Anticommutators of three-fermion operators for the Hubbard model on a graph of seven sites and nine bonds

The number of electrons is free. H is the hopping below for each spin, plus U(n↑ − ½)(n↓ − ½) on each site. Enclose the lowest eigenvalue E₀ for
  (a) the hopping (−4c₁†c₂ − 3c₂†c₃ − 3c₂†c₄ − 4c₃†c₄ − 4c₄†c₅ − 4c₄†c₆ − c₅†c₆ − 3c₅†c₇ − 3c₆†c₇ + h.c.), with U = 8
  (b) the hopping (−c₁†c₂ − c₂†c₃ − c₂†c₄ − 3c₃†c₄ − 2c₄†c₅ − 2c₄†c₆ − c₅†c₆ − 3c₅†c₇ − 3c₆†c₇ + h.c.), with U = 8, 16, 8, 16, 8, 8, 16 site by site
  (c) the hopping (−3c₁†c₂ − 3c₂†c₃ − 2c₂†c₄ − 4c₃†c₄ − 2c₄†c₅ − 2c₄†c₆ − 3c₅†c₆ − 3c₅†c₇ − 3c₆†c₇ + h.c.), with U = 24, 8, 8, 24, 8, 8, 8 site by site
  (d) the hopping (−c₁†c₂ − 2c₂†c₃ − c₂†c₄ − c₃†c₄ − 3c₄†c₅ − 3c₄†c₆ − 3c₅†c₆ − 2c₅†c₇ − 2c₆†c₇ + h.c.), with U = 8

Bounds are rounded outwards (lower ones down, upper ones up). Percentages come from the rounded numbers as printed.

(a) For the annihilator χ of one site and spin, let ζ = 2n − 1 for the opposite spin there. Let η be (U/8)ζχ plus each neighbour's annihilator times a share of that bond's hopping. Then η†η + ηη† is the number r², the sum of the squared coefficients. With A = rχ + η and B = rχ − η, A†A + BB† = 2r(r + K), where K is the site's shares of the bonds plus half its interaction. So K ≥ −r. Take
  at c₁, η = ζc₁ − c₂, r² = 1 + 1 = 2
  at c₂, η = ζc₂ − 3c₁ − 2c₃ − c₄, r² = 1 + 9 + 4 + 1 = 15
  at c₃, η = ζc₃ − c₂ − c₄, r² = 1 + 1 + 1 = 3
  at c₄, η = ζc₄ − 2c₂ − 3c₃ − 3c₅ − 3c₆, r² = 1 + 4 + 9 + 9 + 9 = 32
  at c₅, η = ζc₅ − c₄ − (1/2)c₆ − (3/2)c₇, r² = 1 + 1 + 1/4 + 9/4 = 9/2
  at c₆, η = ζc₆ − c₄ − (1/2)c₅ − (3/2)c₇, r² = 1 + 1 + 1/4 + 9/4 = 9/2
  at c₇, η = ζc₇ − (3/2)c₅ − (3/2)c₆, r² = 1 + 9/4 + 9/4 = 11/2
Each bond's two shares add up to its hopping, so H is the sum of the K over sites and spins, and E₀ ≥ −2(√2 + √15 + √3 + 4√2 + 3√2/2 + 3√2/2 + √22/2) = −16√2 − 2√3 − 2√15 − √22 ≥ −38.5280.

For an upper bound, use a product of dimers, between which hopping has mean 0. A dimer with hopping t and repulsions U and U′ has the ground-state energy −√(4t² + (U + U′)²/16), and a lone electron has −U/4. Take the dimers 1–2, 3–4 and 5–7, and one electron on each remaining site. Then E₀ ≤ −√(64 + 16) − √(64 + 16) − √(36 + 16) − 2 = −2 − 8√5 − 2√13 ≤ −27.0996.

Hence −38.5280 ≤ E₀ ≤ −27.0996, a gap of 87% of the trial energy's depth below the level of separate atoms (at −14).

(b) Take
  at c₁, η = ζc₁ − (1/2)c₂, r² = 1 + 1/4 = 5/4
  at c₂, η = 2ζc₂ − (1/2)c₁ − (1/2)c₃ − (1/2)c₄, r² = 4 + 1/4 + 1/4 + 1/4 = 19/4
  at c₃, η = ζc₃ − (1/2)c₂ − c₄, r² = 1 + 1/4 + 1 = 9/4
  at c₄, η = 2ζc₄ − (1/2)c₂ − 2c₃ − (3/2)c₅ − (3/2)c₆, r² = 4 + 1/4 + 4 + 9/4 + 9/4 = 51/4
  at c₅, η = ζc₅ − (1/2)c₄ − (1/2)c₆ − c₇, r² = 1 + 1/4 + 1/4 + 1 = 5/2
  at c₆, η = ζc₆ − (1/2)c₄ − (1/2)c₅ − c₇, r² = 1 + 1/4 + 1/4 + 1 = 5/2
  at c₇, η = 2ζc₇ − 2c₅ − 2c₆, r² = 4 + 4 + 4 = 12
So E₀ ≥ −2(√5/2 + √19/2 + 3/2 + √51/2 + √10/2 + √10/2 + 2√3) = −3 − 4√3 − √5 − 2√10 − √19 − √51 ≥ −29.9892.

Take the dimers 1–2, 3–4 and 5–7, and one electron on each remaining site. Then E₀ ≤ −√(4 + 36) − √(36 + 36) − √(36 + 36) − 2 = −2 − 12√2 − 2√10 ≤ −25.2951.

Hence −29.9892 ≤ E₀ ≤ −25.2951, a gap of 89% of the trial energy's depth below the level of separate atoms (at −20).

(c) Take
  at c₁, η = 3ζc₁ − 2c₂, r² = 9 + 4 = 13
  at c₂, η = ζc₂ − c₁ − (3/2)c₃ − (1/2)c₄, r² = 1 + 1 + 9/4 + 1/4 = 9/2
  at c₃, η = ζc₃ − (3/2)c₂ − (3/2)c₄, r² = 1 + 9/4 + 9/4 = 11/2
  at c₄, η = 3ζc₄ − (3/2)c₂ − (5/2)c₃ − (3/2)c₅ − (3/2)c₆, r² = 9 + 9/4 + 25/4 + 9/4 + 9/4 = 22
  at c₅, η = ζc₅ − (1/2)c₄ − (3/2)c₆ − (3/2)c₇, r² = 1 + 1/4 + 9/4 + 9/4 = 23/4
  at c₆, η = ζc₆ − (1/2)c₄ − (3/2)c₅ − (3/2)c₇, r² = 1 + 1/4 + 9/4 + 9/4 = 23/4
  at c₇, η = ζc₇ − (3/2)c₅ − (3/2)c₆, r² = 1 + 9/4 + 9/4 = 11/2
So E₀ ≥ −2(√13 + 3√2/2 + √22/2 + √22 + √23/2 + √23/2 + √22/2) = −3√2 − 2√13 − 4√22 − 2√23 ≥ −39.8071.

Take the dimers 1–2, 3–4 and 5–6, and one electron on each remaining site. Then E₀ ≤ −√(36 + 64) − √(64 + 64) − √(36 + 16) − 2 = −12 − 8√2 − 2√13 ≤ −30.5248.

Hence −39.8071 ≤ E₀ ≤ −30.5248, a gap of 109% of the trial energy's depth below the level of separate atoms (at −22).

(d) Take
  at c₁, η = ζc₁ − (1/2)c₂, r² = 1 + 1/4 = 5/4
  at c₂, η = ζc₂ − (1/2)c₁ − c₃ − (1/2)c₄, r² = 1 + 1/4 + 1 + 1/4 = 5/2
  at c₃, η = ζc₃ − c₂ − (1/2)c₄, r² = 1 + 1 + 1/4 = 9/4
  at c₄, η = ζc₄ − (1/2)c₂ − (1/2)c₃ − (3/2)c₅ − (3/2)c₆, r² = 1 + 1/4 + 1/4 + 9/4 + 9/4 = 6
  at c₅, η = ζc₅ − (3/2)c₄ − (3/2)c₆ − (3/2)c₇, r² = 1 + 9/4 + 9/4 + 9/4 = 31/4
  at c₆, η = ζc₆ − (3/2)c₄ − (3/2)c₅ − (3/2)c₇, r² = 1 + 9/4 + 9/4 + 9/4 = 31/4
  at c₇, η = ζc₇ − (1/2)c₅ − (1/2)c₆, r² = 1 + 1/4 + 1/4 = 3/2
So E₀ ≥ −2(√5/2 + √10/2 + 3/2 + √6 + √31/2 + √31/2 + √6/2) = −3 − √5 − 3√6 − √10 − 2√31 ≥ −26.8824.

Take the dimers 2–3, 4–6 and 5–7, and one electron on each remaining site. Then E₀ ≤ −√(16 + 16) − √(36 + 16) − √(16 + 16) − 2 = −2 − 8√2 − 2√13 ≤ −20.5248.

Hence −26.8824 ≤ E₀ ≤ −20.5248, a gap of 97% of the trial energy's depth below the level of separate atoms (at −14).